Stability against breakup of a trion on a neutral donor with hole mass 1 and electron mass 1

Five point charges move in continuous three-dimensional space, with H = Σ pᵢ²/2mᵢ + Σᵢ<ⱼ qᵢqⱼ/rᵢⱼ and ħ = 1. Particles 1 to 5 have charges +1, +1, −1, −1, −1 and masses ∞, 1, 1, 1, 1. E is the bottom of the spectrum. No exclusion principle is imposed, as if identical particles were bosons or all had different internal states. Labels such as 13 name groups of particles. Is there a bound state, and by how much?

All bounds are rounded outwards (lower ones down, upper ones up). Percentages come from the printed numbers and, except the first trial function's, are rounded down.

By the HVZ theorem the continuum starts at the lowest breakup into two fragments. A trial energy proves binding only against lower bounds on those. A fragment with no attraction counts as 0, and a pair with attraction −g/r and ν = 1/mᵢ + 1/mⱼ has −g²/(2ν). Triples are bounded below by a verified local energy (Barta) or by their pairs, and quadruples by a splitting into triples. Upper bounds come from Gaussians or from their own breakups. Rounded outwards:
13, 14, 15: g = 1, ν = 1, energy −0.5
23, 24, 25: g = 1, ν = 2, energy −0.25
123, 124, 125: [−0.50073, −0.50000], not shown to be below its pair 13
134, 135, 145: [−0.53050, −0.52774], at least 5.5% below its pair 13
234, 235, 245: [−0.26380, −0.26200], at least 4.8% below its pair 23
1234, 1235, 1245: [−0.90613, −0.78913]
1345: [−0.75114, −0.52774]
2345: [−0.37552, −0.26200]

The breakups, up to symmetry, are:
fragments | their charges | energy
1234 + 5 | 0, −1 | [−0.90613, −0.78913]
134 + 25 | −1, 0 | [−0.78050, −0.77774]
234 + 15 | −1, 0 | [−0.76380, −0.76200]
1345 + 2 | −2, +1 | [−0.75114, −0.52774]
123 + 45 | +1, −2 | [−0.50073, −0.50000]
2345 + 1 | −2, +1 | [−0.37552, −0.26200]
345 + 12 | −3, +2 | 0
The lowest is 1234 + 5.

A first trial function is exp(−Σ aᵢⱼrᵢⱼ²), with a₁₃ = a₁₄ = a₁₅ = 0.061, a₂₃ = a₂₄ = a₂₅ = 0.025 and the rest zero. Its kinetic energy is (3/2)Σaν ≈ (3/2)(3 × 0.061 × 1 + 3 × 0.025 × 2) ≈ 0.500. Each ⟨1/r⟩ is √(8/(πΩ)), where Ω is the pair's resistance in a network of conductances aᵢⱼ: Ω₁₂ = 18.80, Ω₁₃ = Ω₁₄ = Ω₁₅ = 13.22, Ω₂₃ = Ω₂₄ = Ω₂₅ = 21.09, Ω₃₄ = Ω₃₅ = Ω₄₅ = 23.26. The potential energy is 0.3680 − 3 × 0.4389 − 3 × 0.3475 + 3 × 0.3309 ≈ −0.999. The total, about −0.499, is 45% short of −0.90613.

Sums of such Gaussians, symmetrized and with every aᵢⱼ locally optimized as a random search adds terms, under a growing cap on their widths, give in ball arithmetic the upper bounds U. Margins are relative, and rounded down.
Gaussians | U | margin below −0.90613 | below −0.78913 (no proof) | seconds
1 | −0.693 | −23.6% | −12.2% | 0.02
4 | −0.793 | −12.5% | 0.490% | 0.1
12 | −0.830 | −8.41% | 5.17% | 0.9
35 | −0.84018 | −7.28% | 6.46% | 2.8
100 | −0.84224 | −7.06% | 6.73% | 8.3
300 | −0.84255 | −7.02% | 6.76% | 51

The best U is 0.053 below the fragments' own upper bound, but two upper bounds prove nothing. Binding stays unproved until 1234 + 5 can be shown to lie above −0.84255. A separate splitting of H into triples gives E ≥ −1.3665, so the binding energy is at most 0.578.

In the last trial state (⟨1/r⟩ is rounded so as to raise the energy, and ⟨r⟩ is uncertified):
pairs | qᵢqⱼ | ⟨1/r⟩ | ⟨r⟩ | ⟨r⟩ of the pair alone
12 | +1 | 0.36007 | 3.52 | –
13, 14, 15 | −1 | 0.58612 | 3.02 | 1.50
23, 24, 25 | −1 | 0.38642 | 3.86 | 3.00
34, 35, 45 | +1 | 0.29082 | 4.61 | –